Ground state of 14 particles with the Coulomb repulsion 1/r on an open cylinder

14 identical classical particles lie on the cylinder ρ = 1, 0 ≤ z ≤ 4 (ρ is the distance from the z axis). Each of the 91 pairs adds v = 1/r, with r the straight-line distance. Enclose the lowest energy E₀ over all configurations.

Bounds, including the cost of any other n, are rounded outwards (lower ones down, upper ones up). Gaps come from the printed bounds.

The tangent in r² at r = 3.28 gives v ≥ 0.45731 − 0.01417r² (rounded outwards). All points lie in a ball of squared radius 5, so Σ_pairs r² ≤ 980, and E₀ ≥ 27.7. A regular 14-gon at ρ = 1 has the distances 0.445, 0.868, 1.247, 1.564, 1.802, 1.95, 2. Unrounded, they give v = 2.25, 1.15, 0.802, 0.640, 0.555, 0.513, 0.500, so E₀ ≤ 86.3.

The best of 600 numerical descents (point group C2), with its particles grouped by place on the meridian, and with distances and energies from the unrounded positions:
particles | ρ | z | azimuths φ (°) | nearest r | Σv within
5 | 1 | 0 | 0 72 143 217 287 | 1.16 to 1.17 | 6.8829
2 | 1 | 1.63 to 1.66 | 172 351 | 1.579 | 0.5000
2 | 1 | 2.34 to 2.37 | 82 261 | 1.579 | 0.5000
5 | 1 | 4 | 2 74 146 217 291 | 1.16 to 1.17 | 6.8829
Pairs between rows add 4.7758 (1 with 2), 3.6942 (1 with 3), 5.9063 (1 with 4), 2.5312 (2 with 3), 3.6942 (2 with 4), 4.7758 (3 with 4). The total, verified and rounded up, gives E₀ ≤ 40.1433.

Let K(x, x′) = Σ_m K_m(s, s′) cos m(φ − φ′), s being the place on the meridian. If each K_m is a positive semidefinite form in a few functions of s, then Σ_ij K, with i = j included, is a sum of squares. Subtracting it and sharing the one-body terms among the pairs gives E₀ ≥ 91 min [v − 2K(x, x′) + W(x) + W(x′)] with W = −K(x, x)/13. With functions adapted to the trial configuration above, a semidefinite program picks K at sampled positions, and the minimum is then bounded rigorously on small cells that cover all positions. Its dual, the relaxed optimum, is a pair distribution that no configuration need have. The table gives its (uncertified) particle count and mean z in zones cut midway between the rows above. Gaps are relative to 14a|v′(a)| = 12.1, with a = 1.16 the median nearest distance.
functions for m = 0, 1, … | relaxed optimum | lower bound | gap | seconds
4 3 | 5.3 at ≈0, 1.71 at 1.33, 1.7 at 2.67, 5.29 at 4 | 37.36 | 23% | 4.7
5 4 2 | 5.79 at ≈0, 1.29 at 1.85, 1.13 at 2.17, 5.79 at 4 | 38.48 | 14% | 4.4
7 6 5 3 | 5.14 at ≈0, 1.86 at 1.63, 1.85 at 2.37, 5.15 at 4 | 39.950 | 1.6% | 5.2
9 8 7 7 5 3 | 5.12 at ≈0, 1.93 at 1.76, 1.83 at 2.26, 5.12 at 4 | 40.1330 | 0.085% | 5.7
12 11 11 10 9 8 6 4 | 5.1 at ≈0, 1.91 at 1.72, 1.89 at 2.28, 5.1 at 4 | 40.1358 | 0.062% | 8.0

A harmonic costs nothing on a thin ring where its own sum vanishes. On the trial's first row of 5, the unrounded angles give Σ_ij cos m(φ − φ′) = 0.0002, 0.005, 0.01, 0.003, 24.93, 0.01, 0.06 for m = 1 to 7. Of the best kernel's gap of 0.0075 (with shares from unrounded values), 37% is the trial's Σ_ij K, led by m = 0 (13%), m = 2 (11%) and m = 3 (7%). Passing from sampled positions to whole cells loses 23%, and the rest is pairs above the minimum.

The number n of particles with 0.875 < z < 3.125 is 4 in the trial and 3.8 in the best kernel's relaxed optimum. Once n is fixed, pairs with two, one or no particles there can have separate minima. For n = 4 a new kernel gives 6 × 0.4423174 + 40 × 0.4446792 + 45 × 0.4377512 ≥ 40.1398. One more kernel is made for n = 0 to 3 together and one for n = 5 to 14 together (29 s in all), and each n takes the best bound from any kernel, the earlier ones included:
n | E, at least
0 to 1 | 40.6350
2 | 40.4668
3 | 40.1695
4 | 40.1398
5 | 40.3963
6 | 40.7610
7 to 14 | 41.1586
Every ground state thus has n = 4, and any other n costs at least 0.026 more. In all, 40.1398 ≤ E₀ ≤ 40.1433, a gap of 0.029% against the tangent's 103%.